The anatomy of a DQG certificate for H₂PCHNH, (8e, 8o)

The model geometry is C1, with these bond lengths in Å: C–N 1.27; C–P 1.85; N–H1 1.02; C–H2 1.10; P–H3 1.42; P–H4 1.42. Angles: N–C–P 129°, H2–C–P 113°, H3–P–C 96°, H4–P–C 96°, H1–N–C 112°. Dihedrals: N–C–P–H3 31°, H4–P–C–N 126°, H1–N–C–P −5°, H2–C–P–H3 −154°. H is the Coulomb Hamiltonian of 8 electrons in the 8 natural orbitals of a singlet CASSCF/def2-SVP solution, with 12 inner orbitals kept full. This finite model is defined by its integrals in double precision, and its lower bounds say nothing about the continuum.

Orbitals (main atomic weights):
1: σ(C–H, P–H); P 3p 26%, H2 1s 18%, C 2p 16%
2: σ(C–H2, P–H4); H2 1s 24%, C 2p 24%, P 3p 22%
3: σ(P–H); P 3p 42%, H3 1s 27%, H4 1s 24%
4: π(C–N); N 2p 55%, C 2p 43%
5: π*(C–N); C 2p 53%, N 2p 45%
6: σ*(P–H3); P 3p 44%, H3 1s 35%
7: σ*(P–H4); H4 1s 39%, P 3p 34%
8: σ*(C–H2); H2 1s 46%, C 2p 23%

The determinant Φ with occupations |22220000⟩ lies at −435.1621 hartree. E is H's lowest singlet eigenvalue, in millihartree (mEh) from there, and −E will be called the correlation energy. Which spin and symmetry blocks of the D, Q and G conditions carry the lower bound, and which squares hold its slack?

Energy bounds are rounded outwards (lower ones down, upper ones up). The gaps and percentages that follow come from the printed numbers, except the channels' shares in Φ and Ψ, which are rounded to add up to 100%.

⟨H⟩ is linear in the one- and two-electron density matrices (the moments), so its minimum under conditions that every state obeys is a lower bound, here certified in interval arithmetic. The minimizing moments are called the optimum. With annihilators a, occupations n = a†a and their total N, ⟨B†B⟩ ≥ 0 for any linear combination B of monomials aa (D), a†a† (Q) or a†a (G). The moments are spin-invariant, and obey the sum rules ⟨X(N − 8)⟩ = ⟨XS_z⟩ = 0 for X = 1 or a†a. So the 8 electrons form 10 singlet and 18 triplet pairs, as do the 8 holes. The singlet operators are P(p,q) = (a_p↑a_q↓ + a_q↑a_p↓)/√2, P(p,p) = a_p↑a_p↓ and C(p,q) = (a†_p↑a_q↑ + a†_p↓a_q↓)/√2, and the triplets are represented by R(p,q) = a_p↑a_q↑ and M(p,q) = a†_p↑a_q↓. Each condition thus splits into a singlet and a triplet channel, which are matrices with a row for each operator.

Full CI (1,764 singlet functions) gives a state Ψ with the leading weights |22220000⟩ 0.926, |22202000⟩ 0.042, |22020200⟩ 0.0036, |11220002⟩ 0.0026, |21120110⟩ 0.0025, |12120110⟩ 0.0023 and occupations 1.982, 1.981, 1.976, 1.911, 0.089, 0.022, 0.021, 0.019. Ψ proves E ≤ −81.93 and is numerically exact, so a lower bound's gap to that is its own slack. DQG gives E ≥ −85.75 in 1.6 s, a gap of 3.82 mEh, or 4.7% of the correlation energy.

The multipliers found write H − L = Σ w B†B, with L the bound and w ≥ 0 in mEh, up to the sum rules and the spin average. So in Φ the squares add up to −L = 85.75 mEh. These are the largest, with the leading terms of each normalized B (all such details are uncertified).
block | terms of B that annihilate Φ | its other terms | w | ⟨B†B⟩ in Φ | product
G singlet | 0.63 C(4,5) + 0.38 C(5,5) − 0.28 C(8,8) + … | 0.39 C(4,4) − 0.18 C(2,2) − 0.15 C(1,1) + 0.14 C(5,4) − 0.06 C(3,3) + … | 636 | 0.021 | 13.4
G singlet | 0.53 C(3,6) + 0.46 C(2,7) + 0.42 C(1,7) + … | 0.12 C(4,4) − 0.07 C(1,1) + 0.07 C(6,3) − 0.06 C(3,3) + 0.05 C(7,2) + … | 595 | 0.014 | 8.33
G singlet | 0.66 C(2,8) − 0.54 C(1,8) + 0.24 C(3,8) + … | −0.11 C(4,4) + 0.07 C(2,2) + 0.06 C(8,2) + 0.06 C(1,1) − 0.05 C(8,1) + … | 840 | 0.0095 | 7.98
D singlet | 0.87 P(5,5) + 0.25 P(8,8) + 0.14 P(3,7) + … | 0.18 P(4,4) + 0.03 P(1,1) + … | 217 | 0.037 | 8.03
That is 44% of the sum.

In Ψ they add up to the gap, and the bound would be exact if every B annihilated Ψ. These are the largest there.
block | terms of B that annihilate Φ | its other terms | w | ⟨B†B⟩ in Ψ | product
G singlet | 0.50 C(5,8) − 0.48 C(2,4) + 0.41 C(1,4) + … | −0.14 C(4,4) + 0.12 C(2,2) + 0.06 C(5,4) + 0.03 C(3,3) + … | 132 | 0.0048 | 0.634
G singlet | 0.48 C(6,7) − 0.33 C(3,6) + 0.31 C(3,1) + … | −0.06 C(4,4) + 0.03 C(1,1) + 0.03 C(3,3) + 0.02 C(5,4) − 0.01 C(6,3) + … | 47.7 | 0.0046 | 0.219
D triplet | 0.70 R(2,8) − 0.63 R(1,8) + 0.22 R(3,8) + … | none above 0.01 | 775 | 0.00026 | 0.202
G singlet | 0.63 C(4,5) + 0.38 C(5,5) − 0.28 C(8,8) + … | 0.39 C(4,4) − 0.18 C(2,2) − 0.15 C(1,1) + 0.14 C(5,4) − 0.06 C(3,3) + … | 636 | 0.00031 | 0.197
That is 33% of the sum.

Each channel's share of those two sums, over all its squares before rounding, and the bound without it:
channel | rows | in Φ | in Ψ | E ≥ without it | factor on the gap
D singlet | 36 | 14% | 9% | −87.28 | ×1.40
D triplet | 28 | < 1% | 9% | −85.95 | ×1.05
Q singlet | 36 | 9% | 8% | −87.29 | ×1.40
Q triplet | 28 | < 1% | 1% | −85.78 | ×1.01
G singlet | 64 | 46% | 54% | −222.3 | ×36.7
G triplet | 64 | 31% | 19% | −93.21 | ×2.95

Without the G singlet, the optimum violates G, for example on orbitals 1 [σ(C–H, P–H)], 2 [σ(C–H2, P–H4)], 3 [σ(P–H)] and 4 [π(C–N)]. Take B₁ = n₃↑, B₂ = n₄↓ and B₃ = a†₁↑a₂↑.
rounded mean of | Ψ | optimum
B₁†B₁ = n₃↑ | 0.988 | 0.576
B₂†B₂ = n₄↓ | 0.956 | 0.573
B₃†B₃ = (1−n₁↑)n₂↑ = n₂↑ − n₁↑n₂↑ | 0.009 | 0.090
B₁†B₂ = n₃↑n₄↓ | 0.944 | 0.538
B₁†B₃ = n₃↑a†₁↑a₂↑ | 0.000 | −0.171
B₂†B₃ = n₄↓a†₁↑a₂↑ | 0.000 | 0.181
For B = B₁ − B₂ + B₃, the last column gives ⟨B†B⟩ = 0.576 + 0.573 + 0.090 − 2×0.538 − 2×0.171 − 2×0.181 = −0.541, against 0.065 in Ψ.

Without the G triplet, the optimum violates G, for example on orbitals 5 [π*(C–N)] and 8 [σ*(C–H2)]. Take B₁ = a†₈↑a₈↓ and B₂ = a†₅↑a₅↓.
rounded mean of | Ψ | optimum
B₁†B₁ = (1−n₈↑)n₈↓ = n₈↓ − n₈↑n₈↓ | 0.002 | 0.000
B₂†B₂ = (1−n₅↑)n₅↓ = n₅↓ − n₅↑n₅↓ | 0.001 | −0.001
B₁†B₂ = a†₈↓a₈↑a†₅↑a₅↓ = a†₅↑a†₈↓a₈↑a₅↓ | −0.001 | −0.005
The last column's −0.001 for B₂ is already impossible, and the cross term makes it worse. For B = B₁ + B₂, ⟨B†B⟩ = 0.000 − 0.001 − 2×0.005 = −0.011, against 0.001 in Ψ.

Without the Q singlet, the optimum violates Q, for example on orbitals 3 [σ(P–H)], 4 [π(C–N)] and 5 [π*(C–N)]. Take B₁ = a†₅↑a†₅↓, B₂ = a†₄↑a†₄↓ and B₃ = a†₃↑a†₃↓.
rounded mean of | Ψ | optimum
B₁†B₁ = (1−n₅↑)(1−n₅↓) = 1 − n₅↑ − n₅↓ + n₅↑n₅↓ | 0.954 | 0.953
B₂†B₂ = (1−n₄↑)(1−n₄↓) = 1 − n₄↑ − n₄↓ + n₄↑n₄↓ | 0.043 | 0.044
B₃†B₃ = (1−n₃↑)(1−n₃↓) = 1 − n₃↑ − n₃↓ + n₃↑n₃↓ | 0.007 | 0.005
B₁†B₂ = a₅↓a₅↑a†₄↑a†₄↓ = a†₄↑a†₄↓a₅↓a₅↑ | −0.203 | −0.207
B₁†B₃ = a₅↓a₅↑a†₃↑a†₃↓ = a†₃↑a†₃↓a₅↓a₅↑ | −0.003 | 0.000
B₂†B₃ = a₄↓a₄↑a†₃↑a†₃↓ = a†₃↑a†₃↓a₄↓a₄↑ | 0.001 | −0.015
For B = B₁ + 4B₂ + 3B₃, the last column gives ⟨B†B⟩ = 0.953 + 16×0.044 + 9×0.005 − 8×0.207 + 6×0.000 − 24×0.015 = −0.314, against 0.087 in Ψ.

Without the D singlet, the optimum violates D, for example on orbitals 4 [π(C–N)], 5 [π*(C–N)] and 8 [σ*(C–H2)]. Take B₁ = a₄↓a₄↑, B₂ = a₅↓a₅↑ and B₃ = a₈↓a₈↑.
rounded mean of | Ψ | optimum
B₁†B₁ = n₄↑n₄↓ | 0.955 | 0.954
B₂†B₂ = n₅↑n₅↓ | 0.043 | 0.045
B₃†B₃ = n₈↑n₈↓ | 0.007 | 0.008
B₁†B₂ = a†₄↑a†₄↓a₅↓a₅↑ | −0.203 | −0.207
B₁†B₃ = a†₄↑a†₄↓a₈↓a₈↑ | −0.003 | −0.021
B₂†B₃ = a†₅↑a†₅↓a₈↓a₈↑ | 0.002 | −0.009
For B = B₁ + 4B₂ + 3B₃, the last column gives ⟨B†B⟩ = 0.954 + 16×0.045 + 9×0.008 − 8×0.207 − 6×0.021 − 24×0.009 = −0.252, against 0.112 in Ψ.

Without the D triplet, the optimum violates D, for example on orbitals 1 [σ(C–H, P–H)], 2 [σ(C–H2, P–H4)], 3 [σ(P–H)] and 8 [σ*(C–H2)]. Take B₁ = a₈↑a₃↑, B₂ = a₈↑a₁↑ and B₃ = a₈↑a₂↑.
rounded mean of | Ψ | optimum
B₁†B₁ = n₃↑n₈↑ | 0.008241 | 0.005399
B₂†B₂ = n₁↑n₈↑ | 0.005678 | 0.002831
B₃†B₃ = n₂↑n₈↑ | 0.004679 | 0.002438
B₁†B₂ = n₈↑a†₃↑a₁↑ | 0.001018 | 0.000328
B₁†B₃ = n₈↑a†₃↑a₂↑ | −0.001681 | −0.001544
B₂†B₃ = n₈↑a†₁↑a₂↑ | 0.003666 | 0.002353
For B = 2B₁ − 4B₂ + 5B₃, the last column gives ⟨B†B⟩ = 4×0.005399 + 16×0.002831 + 25×0.002438 − 16×0.000328 − 20×0.001544 − 40×0.002353 = −0.002406, against 0.044239 in Ψ.